The transverse-field Ising model on a polyhedron of 14 triangles and 2 quadrilaterals, at Γ = 1.5

With Pauli matrices on 11 sites, H = C − Γ Σ Xᵢ and C = Σ J ZᵢZⱼ over 25 bonds:
J = 2 on 2–9, 2–11, 3–10, 3–11, 5–8, 5–10, 7–8, 7–9
J = 1 on 2–3, 5–7, 8–9, 8–10, 9–11, 10–11
J = −1 on 1–2, 1–3, 1–11, 2–4, 3–4, 4–5, 4–7, 5–6, 6–7, 6–8, 9–10
Bound the lowest energy E₀.

Bounds are rounded outwards (lower ones down, upper ones up), and the values g(b) are rounded down before they are summed. Errors come from the printed bounds.

C is least, −17, in 2 configurations, such as {1…7} down, which frustrates 1–11, 2–3, 5–7, 6–8, 8–9, 8–10, 9–11, 10–11. So −17 − 11×1.5 = −33.5 ≤ E₀ ≤ −17. Give each site half of its bonds' energy, of size at most ½Σ|J|. Xᵢ anticommutes with that, so E₀ ≥ −2×√(1.5² + 1.5²) − √(1.5² + 2²) − 8×√(1.5² + 3.5²) ≥ −37.206. That ignores frustration. Sharing out only 0.3C, and bounding the rest by C's minimum, E₀ ≥ −0.7×17 − 2×√(1.5² + 0.45²) − √(1.5² + 0.6²) − 8×√(1.5² + 1.05²) ≥ −31.296.

No off-diagonal element is positive, so E₀ ≥ min Hψ/ψ over configurations, for any ψ > 0 (Barta). Take ψ = r^(C/2) with r = 0.81. If flipping site i raises C by 2bᵢ, then Hψ/ψ = Σ g(bᵢ) with g(b) = −b/2 − 1.5×0.81ᵇ, which is at least −3.844 at b = 7, −3.024 at 5, −2.646 at 4, −2.298 at 3, −1.985 at 2, −1.715 at 1, −1.5 at 0, −1.352 at −1, −1.287 at −2, −1.323 at −3, −1.485 at −4, −1.802 at −5, −3.057 at −7. The worst configuration at 7 of the 23 values of C:
C | configurations | down spins of the worst | Hψ/ψ
−17 | 2 | {1…7} | 4g(5) + g(4) + 2g(3) + 4g(1) ≥ −26.198
−15 | 8 | {1…8} | 4g(5) + g(4) + g(3) + 4g(1) + g(−1) ≥ −25.252
−13 | 16 | {9,10} | 2g(7) + g(4) + 2g(3) + 4g(1) + 2g(−1) ≥ −24.494
−3 | 228 | {1,3,4,5,6,8} | g(7) + g(5) + 2g(3) + g(1) + g(0) + 2g(−1) + 2g(−3) + g(−5) ≥ −21.831
5 | 120 | {1,4,5,9} | 2g(5) + 3g(1) + g(−2) + 3g(−3) + g(−5) + g(−7) ≥ −21.308
13 | 36 | {1,4,5,8} | 4g(1) + g(−1) + g(−2) + 2g(−3) + 3g(−7) ≥ −21.316
31 | 2 | {1,4,6} | 2g(−3) + g(−4) + 2g(−5) + 6g(−7) ≥ −26.077
The other 16 values of C give at least −24.176, so Barta's bound is E₀ ≥ −26.198.

The eigenvector certifies −22.49972 ≤ E₀ ≤ −22.49971. It has mean X ≈ 0.64, and weight ≈ 0.20 on the 2 minima of C. Optimized Barta and Rayleigh bounds, with sizes counted after symmetry, and errors from that upper end relative to the 5.49971 that it gains below −17:
  log ψ ∝ C (1 parameter): −26.185 (67%) and −21.733 (14%)
  a weight per bond (8 parameters, 0.1 s): −23.862 (25%) and −22.249 (4.6%)
  + ZᵢZⱼ at distance 2 (17 parameters, 0.2 s): −23.033 (9.7%) and −22.447 (0.96%)
  + all ZᵢZⱼ (20 parameters): −22.942 (8.0%) and −22.456 (0.79%)
  + any function of each bᵢ (38 parameters, 0.4 s): −22.708 (3.8%) and −22.482 (0.32%)
Minimizing ⟨H⟩ subject only to ⟨O†O⟩ ≥ 0 needs no enumeration. It gives −23.296 (14%; 65 moments) with O spanned by 1 and single Paulis, −23.296 (14%; 181 moments, 0.4 s) with bond ZZ too and −22.561 (1.1%; 1394 moments, 3 s) with all bond strings.

The two simple lower bounds at other fields, each retuned, with wC shared out among the sites and the rest bounded by C's minimum:
Γ | w | anticommutation ≥ | r | Barta ≥ | E₀ ≤
0.25 | 0.05 | −19.39 | 0.626 | −17.89 | −17.17
1 | 0.2 | −26.54 | 0.767 | −22.38 | −19.56
3 | 0.55 | −45.59 | 0.8772 | −39.59 | −36.17
10 | 1 | −115.19 | 0.9544 | −112.54 | −111.11